Inner projections for two electrons on a 3-sphere

Two electrons on the surface of a 3-sphere in ℝ⁴ have H = −½(∇₁² + ∇₂²) + V, with V = 1/r along the chord r, for unit radius. For a radius of 1 bohr the energy is E hartree. E is the lowest level of symmetry ¹P°, whose states are functions of r times z₁ + z₂.

Bounds are rounded outwards (lower ones down, upper ones up). Gaps come from the printed numbers.

Write the state as f(r) times the free state with orbital momenta 0 and 1. On f, H = 3/2 + K + V, and means ⟨…⟩ have the weight r²(4 − r²)^(3/2) on [0, 2]. Here Krᵏ = ¼k(k + 6) rᵏ − k(k + 1) rᵏ⁻², so Kr = −2/r + (7/4)r and Kr² = −6 + 4r². Its levels are 0, 4, 10, … ⟨Krᵏ⟩ = 0 and ⟨r⟩ = μ = (128/35)/π ≈ 1.164105 give ⟨r⁻¹⟩ = (7/8)μ, ⟨r²⟩ = 3/2, ⟨r³⟩ = (16/9)μ, ⟨r⁴⟩ = 3 and ⟨r⁵⟩ = (128/33)μ.

Schwarz's inequality gives V ≥ |g⟩⟨g|/⟨g²/V⟩ for any g. Choosing g = (K − ε)f makes this weaker repulsion solvable: it lifts as many of K's levels above ε as the quadratic form G = ⟨fg⟩ + ⟨g²/V⟩ has negative directions. Try f = 1 + (1/2)r, with Kf = −1/r + (7/8)r and 1/V = r:
⟨f²⟩ = ⟨1 + r + (1/4)r²⟩ = 1 + μ + 3/8 = 11/8 + μ
⟨f Kf⟩ = ⟨−1/r − 1/2 + (7/8)r + (7/16)r²⟩ = −(7/8)μ − 1/2 + (7/8)μ + 21/32 = 5/32
⟨rf²⟩ = ⟨r + r² + (1/4)r³⟩ = μ + 3/2 + (4/9)μ = 3/2 + (13/9)μ
⟨rf Kf⟩ = ⟨−1 − (1/2)r + (7/8)r² + (7/16)r³⟩ = −1 − (1/2)μ + 21/16 + (7/9)μ = 5/16 + (5/18)μ
⟨r(Kf)²⟩ = ⟨1/r − (7/4)r + (49/64)r³⟩ = (7/8)μ − (7/4)μ + (49/36)μ = (35/72)μ.
So G ≈ 0.72213 − 3.8108ε + 3.1815ε², negative from 0.236 to 0.962. Hence E − 3/2 ≥ 0.961. This f has the exact cusp, so (K + V)f = 1/2 + (7/8)r, with mean 0.97116 and variance 0.00878. Temple's bound with the free level 4 is 0.968.

At ε = 0.969, one level must be lifted:
f = 1 + 0.47r − 0.036r²
g = −0.94/r − 0.753 + 0.36707r − 0.109116r²
⟨fg⟩ ≈ ⟨−0.94/r − 1.1948 + 0.047r + 0.0905149r² − 0.064499r³ + 0.00392818r⁴⟩ ≈ −2.08349
⟨g²/V⟩ ≈ ⟨0.8836/r + 1.41564 − 0.123083r − 0.347669r² + 0.299069r³ − 0.0801064r⁴ + 0.0119063r⁵⟩ ≈ 2.08325.
G ≈ −0.00024 < 0, so E − 3/2 ≥ 0.969. Bazley's projection on 1, 2, 4, 8 and 16 of K's eigenfunctions gives 0.859, 0.930, 0.956, 0.9655 and 0.96816.

Building f from the first n of 1, r, r², …, with Rayleigh–Ritz in the same, encloses E − 3/2. Gaps are relative to V's shift of this level, about 0.969.
n | lower | upper | gap | time
2 | 0.9676 | 0.9694 | 0.19% | 10 ms
3 | 0.969109 | 0.969159 | 0.0052% | 10 ms
4 | 0.9691531 | 0.9691551 | 0.00021% | 10 ms
6 | 0.9691549329 | 0.9691549360 | 3.2×10⁻⁷% | 20 ms
So 2.4691549329 ≤ E ≤ 2.4691549360.